Frustrating spins 1/2 on a Möbius ladder with 6 rungs

All 12 sites have spin s = 1/2. H = Σ J Sᵢ·Sⱼ over 18 bonds:
J = 1 on 1–2, 1–12, 2–3, 3–4, 4–5, 5–6, 6–7, 7–8, 8–9, 9–10, 10–11, 11–12
J = x on 1–7, 2–8, 3–9, 4–10, 5–11, 6–12
As x rises from 0, bound the first point x* at which the ground state's total spin changes.

Bounds are rounded outwards (lower ones down, upper ones up), and the intercepts and slopes of the states' lines are rounded up.

Write H = A + xB. For x ≤ 0, Lieb–Mattis applies to the sublattices {1,3,5,7,9,11} and {2,4,6,8,10,12}, of spins 6×1/2 = 3 and 6×1/2 = 3, so S = 0. Let E be the lowest energy with S = 0, and F that of the other 6 sectors. Certified diagonalization (<0.1 s) gives, at x = 0:
S | multiplets | energy ≥ | slope ⟨B⟩ ≤
0 | 132 | −5.388 | 0.642
1 | 297 | −5.032 | 0.421
2 | 275 | −4.071 | 0.742
3 | 154 | −2.652 | 0.905
The 3 sectors left out have energy ≥ −0.919.

Split B into solvable pieces:
  S₁·S₇ ≥ −(1/2)×(1/2 + 1) = −0.75; likewise S₂·S₈, S₃·S₉, S₄·S₁₀, S₅·S₁₁ and S₆·S₁₂
So B ≥ −6×0.75 = −4.5. By Weyl, F ≥ −5.032 − 4.5x while E's state at x = 0 gives E ≤ −5.387 + 0.642x, so x* ≥ 0.355/5.142 ≥ 0.0690.

E and F are concave, so they lie above their chords and below their states' lines ⟨A⟩ + x⟨B⟩. The spin holds while one of E's lines is under F's chords, and has changed once one of F's lines is under E's chords.
x = 2: E ≥ −10.302 with line −2.602 − 3.849x, and F ≥ −8.771 (S = 1) with line −2.667 − 3.051x.
  −5.387 + 0.642x minus F's chord is −0.355 at 0 and 4.668 at 2, so x* ≥ 2×0.355/5.023 ≥ 0.14.
x = 1: E ≥ −6.848 with line −3.928 − 2.919x, and F ≥ −6.028 (S = 1) with line −3.743 − 2.283x.
  −5.387 + 0.642x minus F's chord is −0.355 at 0 and 1.283 at 1, so x* ≥ 1×0.355/1.638 ≥ 0.21.
x = 0.5: E ≥ −5.579 with line −4.52 − 2.117x, and F ≥ −5.088 (S = 1) with line −4.752 − 0.671x.
  [0, 0.5] is safe: at worst, where two of E's lines meet at 0.867/2.759, −5.185 < −5.068.
  [0.5, 1] is safe: at worst, at 0.5, −5.578 < −5.088.
  [1, 2] is safe: at worst, at 1, −6.847 < −6.028.

So S = 0 for every x up to 2, and x* is larger, if it exists. Classical spins start to cant near 0.134. Further diagonalization finds a ground state with S = 0 at x = 3, 5 and 10.